Order of two Bloch levels at Γ in a rectangular lattice with plane group p2gg

A particle in the infinite continuum has H = −∇² + V, with

V = 2 C₁ + 1.5 C₂ + C₃
C₁ = cos x cos y
C₂ = cos 2x
C₃ = sin x sin 2y

The coordinates are the phases bᵢ·r of the cell's reciprocal basis, so ∇² = ∂x² + 2∂y², with energies in units of ħ²b₁²/2m. Reciprocal vectors G = (h, j) have integer entries, and |G|² = h² + 2j².

At Bloch vector k = (0, 0), sector A is even under (x, y) → (−x + π, y + π), and odd under (x + π, −y + π). Sector B is even under (−x, −y), and odd under (−x + π, y + π). Bound their lowest levels, E_A and E_B, and Δ = E_B − E_A.

Bounds are rounded outwards (lower ones down, upper ones up). Percentages and bounds on Δ come from the printed numbers.

Term by term V ≥ −(2×1 + 1.5×1 + 1×1) = −4.5, and subdividing the cell proves V ≥ v = −2.66.

Sector A has symmetrized waves of kinetic energy 1, 3, 6, …, of which twelve are needed.

function | kinetic energy t | mean square
f₁ = sin x | 1 | 1/2
f₂ = cos x sin y | 3 | 1/4
f₃ = sin 2x cos y | 6 | 1/4
f₄ = sin 2y | 8 | 1/2
f₅ = sin 3x | 9 | 1/2
f₆ = sin x cos 2y | 9 | 1/4
f₇ = cos 3x sin y | 11 | 1/4
f₈ = cos 2x sin 2y | 12 | 1/4
f₉ = sin 3x cos 2y | 17 | 1/4
f₁₀ = sin 4x cos y | 18 | 1/4
f₁₁ = cos x sin 3y | 19 | 1/4
f₁₂ = cos 3x sin 3y | 27 | 1/4

C₁f₁ = (1/2) f₃
C₂f₁ = −(1/2) f₁ + (1/2) f₅
C₃f₁ = (1/2) f₄ − (1/2) f₈
Vf₁ = −0.75 f₁ + f₃ + 0.5 f₄ + 0.75 f₅ − 0.5 f₈
C₁f₃ = (1/4) f₁ + (1/4) f₅ + (1/4) f₆ + (1/4) f₉
C₂f₃ = (1/2) f₁₀
C₃f₃ = (1/4) f₂ − (1/4) f₇ + (1/4) f₁₁ − (1/4) f₁₂
Vf₃ = 0.5 f₁ + 0.25 f₂ + 0.5 f₅ + 0.5 f₆ − 0.25 f₇ + 0.5 f₉ + 0.75 f₁₀ + 0.25 f₁₁ − 0.25 f₁₂

So f₁ has energy θ = 1 − 0.75 = 0.25, and squared couplings (after normalization) w₃ = 1²/2 = 0.5, w₄ = 0.5² = 0.25, w₅ = 0.75² = 0.5625 and w₈ = 0.5²/2 = 0.125. Orthogonal to f₁ and f₃, H ≥ t + v ≥ 3 − 2.66 = 0.34. So E = 0.03 is a lower bound if the Schur complement of H − E on f₁ and f₃ is nonnegative. Each other function lowers that by at most the product of its couplings over t + v − E, which leaves 1/2 × [[a, b], [b, c]], with
a = 0.22 − 0.25/5.31 − 0.5625/6.31 − 0.125/9.31 ≥ 0.0703
c = 2.985 − 0.03125/0.31 − 0.375/6.31 − 0.03125/8.31 − 0.125/14.31 − 0.28125/15.31 − 0.03125/16.31 − 0.03125/24.31 ≥ 2.7906
|b| = |0.5 − 0.375/6.31| ≤ 0.4406
As a > 0 and ac ≥ b², E_A ≥ 0.03. From above, f₁ + u f₃ has energy (0.25 + u + 3 u²)/(1 + 0.5 u²), and u = −0.17 gives E_A ≤ 0.165.

Sector B starts at t = 1, 2, 3, …, of which eight are needed.

function | t | mean square
g₁ = cos x | 1 | 1/2
g₂ = cos y | 2 | 1/2
g₃ = sin x sin y | 3 | 1/4
g₄ = cos 2x cos y | 6 | 1/4
g₅ = cos 3x | 9 | 1/2
g₆ = cos x cos 2y | 9 | 1/4
g₇ = sin 2x sin 2y | 12 | 1/4
g₈ = sin x sin 3y | 19 | 1/4

C₁g₁ = (1/2) g₂ + (1/2) g₄
C₂g₁ = (1/2) g₁ + (1/2) g₅
C₃g₁ = (1/2) g₇
Vg₁ = 0.75 g₁ + g₂ + g₄ + 0.75 g₅ + 0.5 g₇
C₁g₂ = (1/2) g₁ + (1/2) g₆
C₂g₂ = g₄
C₃g₂ = (1/2) g₃ + (1/2) g₈
Vg₂ = g₁ + 0.5 g₃ + 1.5 g₄ + g₆ + 0.5 g₈

Here θ = 1 + 0.75 = 1.75, and w₂ = 1² = 1, w₄ = 1²/2 = 0.5, w₅ = 0.75² = 0.5625 and w₇ = 0.5²/2 = 0.125. Keeping g₁ and g₂, with E = 0.2 below 3 − 2.66:
a = 1.55 − 0.5/3.14 − 0.5625/6.14 − 0.125/9.14 ≥ 1.285
c = 1.8 − 0.125/0.14 − 1.125/3.14 − 0.5/6.14 − 0.125/16.14 ≥ 0.459
|b| = |1 − 0.75/3.14| ≤ 0.762
As a > 0 and ac ≥ b², E_B ≥ 0.2. From above, g₁ + u g₂ has energy (1.75 + 2 u + 2 u²)/(1 + u²), and u = −0.88 gives E_B ≤ 0.87.

So far 0.035 ≤ Δ ≤ 0.84, which already puts A lower. Now let P project on a sector's n functions of least kinetic energy, listed above or not. Ritz's upper bound ignores the rest. Schur's lower bound keeps the couplings to them, but lowers V to −2.66 among them. Aronszajn's lowers W = V + 2.66 ≥ 0 to WP(PWP)⁻¹PW, and also bounds the second level, which Temple's inequality needs.

sector | n | Ritz (upper) | Schur | Aronszajn | Temple | (upper − best lower)/splitting | time
A | 1 | 0.25 | −0.05 | −0.01 | −15.73 | 39% | 3 ms
A | 3 | 0.17 | 0.03 | 0.04 | −0.10 | 19% | 3 ms
A | 7 | 0.082 | 0.058 | 0.061 | 0.017 | 3.1% | 3 ms
A | 16 | 0.063929 | 0.063884 | 0.063885 | 0.063529 | 0.0066% | 4 ms
A | 36 | 0.06388680 | 0.06388679 | 0.06388679 | 0.06388671 | 1.5×10⁻⁶% | 5 ms
B | 1 | 1.75 | −1.05 | −0.77 | no bound | 376% | 3 ms
B | 3 | 0.83 | 0.68 | 0.70 | −0.01 | 19% | 3 ms
B | 7 | 0.751 | 0.730 | 0.731 | 0.581 | 3.0% | 3 ms
B | 17 | 0.734127 | 0.734103 | 0.734104 | 0.733503 | 0.0034% | 3 ms
B | 38 | 0.73410550 | 0.73410549 | 0.73410549 | 0.73410539 | 1.5×10⁻⁶% | 5 ms

Hence 0.67021869 ≤ Δ ≤ 0.67021871, and A is lower. Among all the levels at this k (uncertified), E_A is band 2 and E_B is band 3.

First-order perturbation theory gives Δ = 1.5. Second order gives 0.25 − 0.5/5 − 0.25/7 − 0.5625/8 − 0.125/11 ≈ 0.0326 for A, which is provably too low, by about 4.7% of |Δ|. For B it gives 1.75 − 1/1 − 0.5/5 − 0.5625/8 − 0.125/11 ≈ 0.5683, which is provably too low, by about 25% of |Δ|.

Against E_B ≈ 0.73411, at n = 7 the Ritz value, 0.75045, is 0.01634 too high and the Schur bound, 0.73059, is 0.00352 too low. The omitted part of the state has mean kinetic energy 14 and mean potential −0.6 (uncertified), where the bound assumes −2.66. Giving every omitted function the least of their kinetic energies, 12, makes the Schur bound 0.72623, which multiplies its error by 2.2. Using the floor −4.5 instead makes the Schur bound 0.72582, which multiplies its error by 2.4.